A conformal image of the disc, of degree 7

The region is the image of |z| < 1 under f = z + z²/2 + z³/3 + z⁴/4 + z⁵/5 + z⁶/6 + z⁷/21. Bound the lowest eigenvalue λ of the continuum −∇² with a hard wall.

Bounds are rounded outwards (lower ones down, upper ones up). Gaps and percentages come from the printed bounds.

Here f′ = 1 + z + z² + z³ + z⁴ + z⁵ + z⁶/3. As (1 − z)f′ = 1 − 2z⁶/3 − z⁷/3 has a positive real part, f is close-to-convex and so one-to-one (Kaplan). Pulled back to the disc, with z = r exp(iθ), the problem is −∇²ψ = λ|f′|²ψ. The area is π(1 + 1/2 + 1/3 + 1/4 + 1/5 + 1/6 + 1/63) ≤ 2.46588π, so with j = 2.4048255…, Faber–Krahn gives λ ≥ j²/2.46588 ≥ 2.345. The trial state 1 − r² gives λ ≤ 1/(1/6 + 1/24 + 1/60 + 1/120 + 1/210 + 1/336 + 1/4536) ≤ 4.145. The torsion function solves −∇²w₁ = |f′|² term by term:

source | term of w₁ | ∫source×w₁/π
1 | (1 − r²)/4 | 433/2016
r² | (1 − r⁴)/16 | 0.07723
r⁴ | (1 − r⁶)/36 | 0.04053
r⁶ | (1 − r⁸)/64 | 0.02516
r⁸ | (1 − r¹⁰)/100 | 0.01720
r¹⁰ | (1 − r¹²)/144 | 0.01253
r¹²/9 | (1 − r¹⁴)/1764 | 0.00106
2r × cos θ | (r − r³)/4 × cos θ | 61/672
2r³ × cos θ | (r − r⁵)/12 × cos θ | 0.04800
2r⁵ × cos θ | (r − r⁷)/24 × cos θ | 0.02994
2r⁷ × cos θ | (r − r⁹)/40 × cos θ | 0.02054
2r⁹ × cos θ | (r − r¹¹)/60 × cos θ | 0.01500
2r¹¹/3 × cos θ | (r − r¹³)/252 × cos θ | 0.00382
2r² × cos 2θ | (r² − r⁴)/6 × cos 2θ | 11/336
2r⁴ × cos 2θ | (r² − r⁶)/16 × cos 2θ | 0.02038
2r⁶ × cos 2θ | (r² − r⁸)/30 × cos 2θ | 0.01396
2r⁸ × cos 2θ | (r² − r¹⁰)/48 × cos 2θ | 0.01017
2r¹⁰/3 × cos 2θ | (r² − r¹²)/210 × cos 2θ | 0.00258
2r³ × cos 3θ | (r³ − r⁵)/8 × cos 3θ | 19/1344
2r⁵ × cos 3θ | (r³ − r⁷)/20 × cos 3θ | 0.00964
2r⁷ × cos 3θ | (r³ − r⁹)/36 × cos 3θ | 0.00700
2r⁹/3 × cos 3θ | (r³ − r¹¹)/168 × cos 3θ | 0.00177
2r⁴ × cos 4θ | (r⁴ − r⁶)/10 × cos 4θ | 53/8400
2r⁶ × cos 4θ | (r⁴ − r⁸)/24 × cos 4θ | 0.00456
2r⁸/3 × cos 4θ | (r⁴ − r¹⁰)/126 × cos 4θ | 0.00115
2r⁵ × cos 5θ | (r⁵ − r⁷)/12 × cos 5θ | 5/2016
2r⁷/3 × cos 5θ | (r⁵ − r⁹)/84 × cos 5θ | 0.00062
2r⁶/3 × cos 6θ | (r⁶ − r⁸)/42 × cos 6θ | 1/7056

The last column adds up to m₁ ≤ 0.72421. The disc with the same torsional rigidity πm₁ has a lower level (Kohler-Jobin), so λ ≥ j²/√(8m₁) ≥ 2.4026. Iterate −∇²wₙ₊₁ = |f′|²wₙ exactly, with mₙ = ∫|f′|²wₙ/π and m₀ = area/π. Then wₙ has the energy m₂ₙ₋₁/m₂ₙ, an upper bound, and the variance m₂ₙ₋₂/m₂ₙ − (m₂ₙ₋₁/m₂ₙ)². From below, Payne–Rayner's (∫ψ)² ≥ (4π/λ)∫ψ² gives λ²ⁿ⁺¹ ≥ 4/m₂ₙ, and Temple can use λ₂ ≥ 4.69, twice Faber–Krahn's bound (Krahn–Szegő).

n | m₂ₙ₋₁ | m₂ₙ | variance | Payne–Rayner | Temple | upper | Temple's gap/upper | time so far
1 | 0.72420762 | 0.28712420 | 2.226 | 2.4061 | 1.495 | 2.523 | 41% | 4 ms
2 | 0.11762182 | 0.048444439 | 0.032 | 2.4174 | 2.413 | 2.428 | 0.62% | 30 ms
3 | 0.019972375 | 0.0082356474 | 0.00111 | 2.4197 | 2.42462 | 2.42512 | 0.021% | 0.1 s

The best mixtures of the first two, three and four iterates put λ in [2.4187, 2.4255], [2.424983, 2.425003] and [2.425000, 2.425002]. Against the last upper bound, Faber–Krahn is 3.3% too low, and Kohler-Jobin 0.92%.